One- and two-photon Jaynes–Cummings model: lowest level of a sector

A doublet (σz = ±1, σ₊ = σ₋† = |↑⟩⟨↓|) couples to an untruncated oscillator a. In units of a's quantum,
H = a†a + 0.5σz + 0.25(a²σ₊ + a†²σ₋) + 0.4(aσ₊ + a†σ₋).
Enclose the lowest energy E among the states that H connects to |1,↓⟩ (one quantum).

Bounds, which may include a small safety margin, are rounded outwards (lower ones down, upper ones up). Gaps and misses come from the printed numbers.

a²σ₊ annihilates |1,↓⟩, and aσ₊ and a†²σ₋ alternately generate |1,↓⟩, |0,↑⟩, |2,↓⟩, |1,↑⟩, |3,↓⟩, …. In this chain d(n) = ⟨n|H|n⟩ and β(n) = ⟨n−1|H|n⟩², counting sites from 0.
|j+1,↓⟩: d(2j) = (j+1) − 0.5 = j + 0.5, β(2j) = 0.0625j(j+1).
|j,↑⟩: d(2j+1) = j + 0.5, β(2j+1) = 0.16(j+1).
Thus d = 0.5, 0.5, 1.5, 1.5, 2.5, 2.5, 3.5, 3.5, … and β = 0, 0.16, 0.125, 0.32, 0.375, 0.48, 0.75, 0.64, ….

For any weight q > 0, a link can lower the energy by at most qψ(n)² + (β/q)ψ(n−1)², by a completed square. So H ≥ diag R, with R(n) = d(n) − q(n) − β(n+1)/q(n+1) and q(0) = 0. The weights q(2j) = 0.5(j+1) and q(2j+1) = 0.32(j+1) give, for n ≥ 1,
R(2j) = j + 0.5 − 0.5(j+1) − 0.5 = 0.5j − 0.5,
R(2j+1) = j + 0.5 − 0.32(j+1) − 0.125(j+1) = 0.555j + 0.055.
So R = 0, 0.055, 0, 0.61, 0.5, … and E ≥ R(0) = 0.

Now keep sites 0 to 4 exact. For the tail, q(2j) = 0.5(j+1) and q(2j+1) = 0.5(j+1) give, for n ≥ 1,
R(2j) = j + 0.5 − 0.5(j+1) − 0.32 = 0.5j − 0.32,
R(2j+1) = j + 0.5 − 0.5(j+1) − 0.125(j+1) = 0.375j − 0.125.
Beyond site 4, R(n) ≥ R(5) = 0.625 ≥ x = 0.044, so there the pivots of H − x, eliminated inwards by p(n) = d(n) − x − β(n+1)/p(n+1), are at least q(n). From q(5) = 1.5, rounding down:
p(4): 2.456 − 0.48/1.5 → 2.136
p(3): 1.456 − 0.375/2.136 → 1.28
p(2): 1.456 − 0.32/1.28 → 1.206
p(1): 0.456 − 0.125/1.206 → 0.352
p(0): 0.456 − 0.16/0.352 → 0.001
All are positive, so E ≥ 0.044. The state ψ = (18, −20, 6, −3, 1) has Σψ² = 770 and Σdψ² = 162 + 200 + 54 + 13.5 + 2.5 = 432, and the links subtract 2(360√0.16 + 120√0.125 + 18√0.32 + 3√0.375) ≥ 396.89, so ⟨H⟩ ≤ (432 − 396.89)/770 ≤ 0.046.

The coupling lowers the level by S = d(0) − E ≈ 0.455. Each row is a separate certificate, whose pivots keep more digits than the worked ones.
last site kept | lower (pivots) | upper (chain cut there) | gap/S | time
1 | 0.032 | 0.101 | 0.15 | 3 ms
2 | 0.041 | 0.055 | 0.031 | 3 ms
3 | 0.0440 | 0.0462 | 0.0048 | 2 ms
5 | 0.044853 | 0.044877 | 5.3e-5 | 2 ms
6 | 0.0448624 | 0.0448639 | 3.3e-6 | 4 ms
8 | 0.0448629981 | 0.0448630045 | 1.4e-8 | 3 ms

The bound 0 misses by 9.9% of S, of which 78% is ⟨R⟩ − R(0) and 22% the dropped squares. Uncertified, ⟨a†a⟩ ≈ 0.514 and ⟨σz⟩ ≈ 0.084.

Site 0 has the same d as a neighbour, so nondegenerate perturbation theory about it doesn't exist.

With the couplings scaled by λ, new round weights, and the miss and S taken from each row's upper bound:
λ | bound from the least R | E | its miss/S
0.25 | 0.3750 | [0.3963, 0.3964] | 21%
0.5 | 0.2687 | [0.2858, 0.2859] | 8.0%
1.5 | −0.350 | [−0.229, −0.228] | 17%
2 | −0.780 | [−0.556, −0.555] | 21%
3 | −4.10 | [−1.84, −1.83] | 97%